Consistent marginals for the spin-½ Heisenberg cross-coupled ladder with four-spin exchange

Each cell n ∈ ℤ has spins aₙ and bₙ of length ½ (ħ = 1), and

H = Σₙ [aₙ·aₙ₊₁ + bₙ·bₙ₊₁ + 2 aₙ·bₙ + 0.5 (aₙ·bₙ₊₁ + bₙ·aₙ₊₁) + (aₙ·aₙ₊₁)(bₙ·bₙ₊₁)].

Bound the ground-state energy per cell, e, by requiring a cluster's density matrix to look translation invariant.

Gaps and percentages come from the printed, rounded numbers, unless stated otherwise.

On the consecutive sites b₁, a₂, b₂, a₃, b₃, a₄ (written b₁…a₄), sharing each term equally among its copies gives

K = (1/2) (a₂·a₃ + a₃·a₄ + b₁·b₂ + b₂·b₃ + a₂·b₃) + a₂·b₂ + a₃·b₃ + (1/6) (b₁·a₂ + b₂·a₃ + b₃·a₄) + (a₂·a₃)(b₂·b₃),

whose translates add up to H. The sectors of K begin at −1.406 for total spin 0 (5 multiplets), −1.41762 for 1 (9), −0.619 for 2 (5) and 1.3125 for 3 (1). So e ≥ −1.4177 (bounds are verified and rounded outwards). Averaged over translations, the true state has the same reduced density matrix (marginal) on b₁…a₃ and b₂…a₄, and minimizing ⟨K⟩ under that condition raises the bound to −1.3381. To see what matters, each row below requires one more operator to have the same mean on all its copies in the cluster. Each was picked for its gain and simplicity, from up to 13 tried at that step.

operator | copies' means in the previous optimal density matrix | e ≥ | part of the full gain so far
bₙ·aₙ₊₁ | 0.20, 0.01, 0.20 | −1.3480 | 88%
aₙ·aₙ₊₁ | −0.12, −0.26 | −1.3388 | 99%

The multipliers of these conditions add terms that cancel between translates. Rounded, they give the certificate

K′ = 0.62 a₂·a₃ + 0.38 a₃·a₄ + 0.5 b₁·b₂ + 0.5 b₂·b₃ + a₂·b₂ + a₃·b₃ + 0.5 a₂·b₃ + 0.46 b₁·a₂ − 0.28 b₂·a₃ + 0.32 b₃·a₄ + (a₂·a₃)(b₂·b₃).

The sectors of K′ begin at −1.338413 for total spin 0, −1.338904 for 1, −0.716 for 2 and 1.3125 for 3. So e ≥ −1.3390. The last row's −1.3388 uses the multipliers before rounding, and the full −1.3381 uses all the conditions, in separate certificates.

On a₁…a₄, equal shares give −1.3543, and equal marginals on a₁…a₃ and a₂…a₄ give −1.3366.

operator | copies' means in the previous optimal density matrix | e ≥ | part of the full gain so far | lost if only this row is dropped (from unrounded values)
aₙ·bₙ | −0.73, −0.68, −0.63 | −1.3420 | 69% | 33%
aₙ·aₙ₊₁ | −0.15, −0.07, −0.17 | −1.3373 | 96% | 8%
bₙ·aₙ₊₁ | 0.096, 0.095, 0.090 | −1.3366 | 100% | 4%

Rounded, the multipliers of these conditions give

K″ = 0.45 a₁·a₂ + 0.5 a₂·a₃ + 0.05 a₃·a₄ + 0.5 b₁·b₂ + 0.5 b₂·b₃ + 0.2 a₁·b₁ + a₂·b₂ + 0.8 a₃·b₃ + 0.25 a₁·b₂ + 0.25 a₂·b₃ + 0.35 b₁·a₂ + 0.25 b₂·a₃ − 0.1 b₃·a₄ + 0.5 (a₁·a₂)(b₁·b₂) + 0.5 (a₂·a₃)(b₂·b₃).

The sectors of K″ begin at −1.3367 for total spin ½, −1.288 for 3/2, −0.641 for 5/2 and 1.3125 for 7/2. So e ≥ −1.3367. The last row's −1.3366 uses the multipliers before rounding, in a separate certificate.

Matrix-product states of bond dimension χ give e ≤ −1.318 (χ = 2), −1.33375 (χ = 4) and −1.33456 (χ = 8 to 32). The best product state found has −0.68750, so the correlation energy is about 0.64706. The table's three lower bounds impose no condition, equal means for the terms of H, and equal marginals. The gap from the third to −1.33456 is given relative to the correlation energy.

best cluster tried of each length | states | no condition | terms of H | marginals | gap | time
a₁…b₂ | 16 | −1.371 | −1.371 | −1.371 | 5.6% | 0.04 s
b₁…b₃ | 32 | −1.381 | −1.3421 | −1.3421 | 1.2% | 0.04 s
b₁…a₄ | 64 | −1.4177 | −1.3381 | −1.3381 | 0.55% | 0.05 s
a₁…a₄ | 128 | −1.3543 | −1.3366 | −1.3366 | 0.32% | 0.09 s
a₁…b₄ | 256 | −1.349 | −1.3366 | −1.3366 | 0.32% | 0.1 s
a₁…a₅ | 512 | −1.347 | −1.33513 | −1.33511 | 0.085% | 0.2 s
b₁…a₆ | 1024 | −1.356 | −1.33494 | −1.33476 | 0.031% | 0.7 s
a₁…a₆ | 2048 | −1.3435 | −1.33476 | −1.33473 | 0.026% | 5 s

Hence −1.33473 ≤ e ≤ −1.33456. The lower bound comes from the marginals on a₁…a₆, by a separate certificate that is not printed. On a₁…a₆, operators outside H close 15% of the gap left at −1.33476.

uncertified mean | optimum on 6 spins | on 11 | trial state
aₙ·aₙ₊₁ | −0.111 | −0.094 | −0.093
bₙ·bₙ₊₁ | −0.111 | −0.094 | −0.093
aₙ·bₙ | −0.721 | −0.728 | −0.729
aₙ·bₙ₊₁ | 0.098 | 0.084 | 0.083
bₙ·aₙ₊₁ | 0.097 | 0.084 | 0.083
(aₙ·aₙ₊₁)(bₙ·bₙ₊₁) | 0.229 | 0.225 | 0.226

The optimum has entropy 1.58 bits on b₁…a₄ but 2.00 on b₁…a₃, a drop that no translation-invariant state can have. On a₁…a₆ the drop is 0.11 bits.

With coefficient g on O = (aₙ·aₙ₊₁)(bₙ·bₙ₊₁), equal marginals within a₁…a₅ and freshly optimized trial states with χ ≤ 16 give:

g | e ≥ | e ≤ | product state | gap | ⟨O⟩ at the optimum | in the trial state
0.25 | −1.51048 | −1.50997 | −0.73438 | 0.066% | 0.241 | 0.241
0.5 | −1.45075 | −1.45023 | −0.71875 | 0.071% | 0.237 | 0.237
1 | −1.33511 | −1.33456 | −0.68750 | 0.085% | 0.226 | 0.226
1.5 | −1.22572 | −1.22528 | −0.65625 | 0.077% | 0.211 | 0.211
2 | −1.125001 | −1.124999 | −0.625000 | 0.00040% | 0.081 | 0.188